Weighted cluster bounds for the t–J–V model on a chain with triangles and four sites per cell at n = 3/8

Spin-½ electrons move on an infinite one-dimensional lattice with sites A, B, C and D in each cell, and the operators c are projected so that no site is doubly occupied. Each cell's bonds, with the far end's cell offset in brackets, are of three types:
  α: A–C, B–C
  β: C–D, D–C(1)
  γ: D–D(1)
Coordination numbers are 1 for A and B, and 4 for C and D.

  H = Σ_bonds [−t T_ij + V n_i n_j + J(S_i·S_j − (1/4) n_i n_j)],

with T_ij = Σ_σ (c†_iσ c_jσ + h.c.), n_i = n_i↑ + n_i↓ and S_i the spin at i. Here t = −1, V = 2 and J = 0.4. There are n = 3/8 electrons per site, or 3/2 per cell, and e is the ground-state energy per site. How well do clusters of 2 to 10 sites bound e from below?

Bounds are rounded outwards (lower ones down, upper ones up), and a tiny safety margin can shift even round values. Unless stated otherwise, gaps and percentages come from the printed numbers.

Single bonds. Sharing each site's terms equally among its bonds writes H − μ Σ n_i, with μ = −2, as a sum of two-site operators h.
  α, 2 per cell (1 = A, 2 = C): h = T_12 + 0.4 S_1·S_2 + 1.9 n_1 n_2 + 2 n_1 + 0.5 n_2. With N = 0 to 2 electrons the lowest levels are 0, 0 and 4.1.
  β, 2 per cell (1 = C, 2 = D): h = T_12 + 0.4 S_1·S_2 + 1.9 n_1 n_2 + 0.5(n_1 + n_2). The levels are 0, −0.5 and 2.6.
  γ, 1 per cell (1 = D, 2 = D): the same h as β.
A cell has ⟨Σ n_i⟩ = 1.5, so e ≥ [2 × (0) + 2 × (−0.5) − 0.5 − 2 × 1.5]/4 = −1.1250.

Upper bounds come from trial states. Uncorrelated sites, filled at random, have energy 171/512. A Fermi sea with one fixed spin direction on each site in a quadrupled cell (a net spin of 0.19 per site, densities that differ by up to 0.67 on equivalent sites) gives e ≤ −0.3780. Matrix-product states of bond dimension 16, 40 and 100 give e ≤ −0.3966, −0.3981 and −0.3990. A gap is the distance from a lower bound to −0.3990, relative to the energy 171/512 + 0.3990 ≈ 0.7330 gained over the uncorrelated sites.

Anderson's clusters. Averaging a ground state over the lattice's symmetries keeps its energy and gives equivalent terms equal means. The equivalent sites are A ~ B. So if a cluster operator h has the same total coefficient, for each type of term, as one cell of H − μ Σ n_i, then 4e − 1.5μ = ⟨h⟩, which is at least the lowest level λ of h over all sectors of particle number and Sᶻ. Each bound has its own best μ, and a cluster's means refer to a mixture of the lowest states of h with the right density. Several clusters (I, II, …) may share h, and then their λ add. In equal sharing, each of them counts once for every symmetric copy that it has per cell. The table gives the lower bound on e when each total is shared equally, and when the shares are optimized. Sites are named by position, so B1 is site B of cell 1.
row | sites | shape | bonds | largest sector | equal weights | optimized | gap | seconds
(a) | D0 C1 D1; A0 B0 C0 | triangle; path | 2β 1γ; 2α | 6 | −0.5722 | −0.5722 | 24% | <0.1
(b) | A0 C0 D0; D0 C1 D1 | path; triangle | 1α 1β; 2β 1γ | 6 | −0.8406 | −0.6328 | 32% | <0.1
(c) | D0 A1 C1 D1 | triangle, one dangling site | 1α 2β 1γ | 12 | −0.5834 | −0.5834 | 25% | <0.1
(d) | D0 A1 B1 C1 D1 | triangle, two dangling sites | 2α 2β 1γ | 30 | −0.4627 | −0.4627 | 8.7% | <0.1
(e) | D0 A1 C1 D1 C2 D2 | two triangles, one dangling site | 1α 4β 2γ | 90 | −0.6429 | −0.5750 | 24% | 0.2
(f) | C0 D0 A1 B1 C1 D1 | triangle, three dangling sites | 2α 3β 1γ | 90 | −0.5584 | −0.4621 | 8.6% | 0.2
(g) | D0 A1 B1 C1 D1 C2 D2 | two triangles, two dangling sites | 2α 4β 2γ | 210 | −0.4766 | −0.4327 | 4.6% | 0.3
(h) | D0 C1 D1 A2 C2 D2 C3 D3 | three triangles, one dangling site | 1α 6β 3γ | 560 | −0.6599 | −0.5737 | 24% | 0.5
(i) | D0 A1 B1 C1 D1 A2 C2 D2 | two triangles, three dangling sites | 3α 4β 2γ | 560 | −0.4934 | −0.4326 | 4.6% | 0.7
(j) | D0 C1 D1 A2 B2 C2 D2 C3 D3 | three triangles, two dangling sites | 2α 6β 3γ | 1680 | −0.5020 | −0.4227 | 3.2% | 1
(k) | D0 A1 B1 C1 D1 A2 B2 C2 D2 | two triangles, four dangling sites | 4α 4β 2γ | 1680 | −0.4323 | −0.4298 | 4.2% | 0.9
(l) | D0 C1 D1 A2 C2 D2 C3 D3 C4 D4 | four triangles, one dangling site | 1α 8β 4γ | 4200 | −0.6641 | −0.5737 | 24% | 160
(m) | C0 D0 A1 B1 C1 D1 A2 B2 C2 D2 | two triangles, five dangling sites | 4α 5β 2γ | 4200 | −0.4846 | −0.4290 | 4.1% | 5
With equal weights (c), (e), (f), (g), (h), (i), (j), (l) and (m) each lose to some smaller cluster. Optimized, (j) with 9 sites beats every equal-weight row. At equal size, optimized (f) beats (e), (i) beats (h) and (m) beats (l) despite having fewer bonds.

Number the sites as listed, from 1. Row (b) has bonds α 12, β 23 in I and β 12 23, γ 13 in II. Its optimized weights, at μ = −0.22, round to
  h on I = 2 T_12 + 0.19 T_23 + 0.8 S_1·S_2 − 0.01 S_2·S_3 + 3.8 n_1 n_2 + 4.82 n_2 n_3 + 0.44 n_1 − 0.6 n_2 − 1.78 n_3.
  h on II = 1.81(T_12 + T_23)/2 + T_13 + 0.81(S_1·S_2 + S_2·S_3)/2 + 0.4 S_1·S_3 − 1.02(n_1 n_2 + n_2 n_3)/2 + 1.9 n_1 n_3 + 0.82 n_2 + 2(n_1 + n_3)/2.
With 0, 1, 2, … electrons the lowest levels are about 0.00, −2.201, −2.207, 6.08 on I; 0.000, 0.000, 0.002, 3.39 on II. The proved minima give e ≥ [−2.2072 − 0.0001 − 0.22 × 1.5]/4 ≥ −0.6344. A separate certificate, not shown, has less rounded coefficients, and its own minima over all particle numbers give −0.6328.

Row (f) has bonds α 35 45, β 12 25 56, γ 26. Its optimized weights, at μ = 0.29, round to
  h = 2(T_35 + T_45)/2 + 0.04 T_12 + 0.98 T_25 + 0.98 T_56 + T_26 + 0.8(S_3·S_5 + S_4·S_5)/2 + 0.44 S_2·S_5 + 0.36 S_5·S_6 + 0.4 S_2·S_6 + 3.8(n_3 n_5 + n_4 n_5)/2 + 0.02 n_1 n_2 + 1.88 n_2 n_5 + 1.9 n_5 n_6 + 1.9 n_2 n_6 − 0.58(n_3 + n_4)/2 − 0.01 n_1 − 0.28 n_5 − 0.15 n_2 − 0.14 n_6.
The levels are about 0.00, −2.06, −2.284, −2.282, −2.276, 0.05, 7.64. The proved minimum gives e ≥ [−2.2842 + 0.29 × 1.5]/4 = −0.4623. A separate certificate with less rounded coefficients gives −0.4621.

Row (j) has bonds α 46 56, β 12 23 36 67 78 89, γ 13 37 79. In its certificate, at μ = 0.37, h is the sum over rows of the coefficient times the average of the operators.
operators | equal share | mean at equal shares (uncertified) | optimized coefficient, rounded
T_ij on β bonds, total 2:
  T_12, T_89 | 1/3 | −0.96 | 0.28
  T_23, T_78 | 1/3 | −0.17 | 0.38
  T_36, T_67 | 1/3 | −0.12 | 1.34
T_ij on γ bonds, total 1:
  T_13, T_79 | 2/3 | 0.13 | 0.56
  T_37 | 1/3 | 0.002 | 0.44
S_i·S_j on β bonds, total 0.8:
  S_1·S_2, S_8·S_9 | 1/3 | 0.0003 | 0.11
  S_2·S_3, S_7·S_8 | 1/3 | −0.002 | 0.25
  S_3·S_6, S_6·S_7 | 1/3 | −0.002 | 0.44
n_i n_j on β bonds, total 3.8:
  n_1 n_2, n_8 n_9 | 1/3 | 0.001 | 0.03
  n_2 n_3, n_7 n_8 | 1/3 | 0.01 | 0.37
  n_3 n_6, n_6 n_7 | 1/3 | 0.005 | 3.4
S_i·S_j on γ bonds, total 0.4:
  S_1·S_3, S_7·S_9 | 2/3 | −0.001 | 0.3
  S_3·S_7 | 1/3 | −0.00002 | 0.1
n_i n_j on γ bonds, total 1.9:
  n_1 n_3, n_7 n_9 | 2/3 | 0.005 | 0.68
  n_3 n_7 | 1/3 | 0.0003 | 1.22
n_i on C, total −0.37:
  n_2, n_8 | 2/3 | 0.60 | 0.01
  n_6 | 1/3 | 0.41 | −0.38
n_i on D, total −0.37:
  n_1, n_9 | 1/2 | 0.39 | 0.2
  n_3, n_7 | 1/2 | 0.03 | −0.57
The terms that leave no choice add 2(T_46 + T_56)/2 + 0.8(S_4·S_6 + S_5·S_6)/2 + 3.8(n_4 n_6 + n_5 n_6)/2 − 0.74(n_4 + n_5)/2.
The levels are about 0.00, −2.02, −2.227, −2.248, −2.248, −2.222, −2.05, −1.43, 0.36, 7.32. The proved minimum gives e ≥ [−2.2483 + 0.37 × 1.5]/4 ≥ −0.4234. A separate certificate with less rounded coefficients gives −0.4227. Equal weights let ⟨T_36⟩ exceed ⟨T_12⟩ by 0.84, and the optimum brings both to about −0.20.

Reweighting (j) gains 0.0793, or 77% of its gap at equal weights. By the unrounded bounds of separate runs, reweighting only T_ij gives 64% of that gain, only n_i gives 24%, only n_i n_j gives 2% and only S_i·S_j gives under 1%. Reweighting all but T_ij gives 86%, all but n_i gives 97%, all but n_i n_j gives 72% and all but S_i·S_j gives 99%.

The gap 0.0237 of (j) splits among the terms of H by the difference of their uncertified means:
term | coefficient per site | mean in the bound | in the best trial state | part of the gap
T_ij on α bonds | 0.5 | −0.6138 | −0.6199 | −0.003
T_ij on β bonds | 0.5 | −0.2001 | −0.1852 | 0.007
T_ij on γ bonds | 0.25 | −0.4758 | −0.3775 | 0.025
S_i·S_j on α bonds | 0.2 | −0.0167 | −0.0207 | −0.001
n_i n_j on α bonds | 0.95 | 0.0227 | 0.0288 | 0.006
S_i·S_j on β bonds | 0.2 | 0.0082 | −0.0070 | −0.003
n_i n_j on β bonds | 0.95 | 0.0736 | 0.0670 | −0.006
S_i·S_j on γ bonds | 0.1 | 0.0061 | 0.0022 | −0.0004
n_i n_j on γ bonds | 0.475 | 0.0270 | 0.0256 | −0.001

Result: −0.4227 ≤ e ≤ −0.3990, a gap of 3.2%. The lower bound comes from the separate certificate for row (j). The best mean-field energy found, −0.3780, is too high by 0.0210 to 0.0447.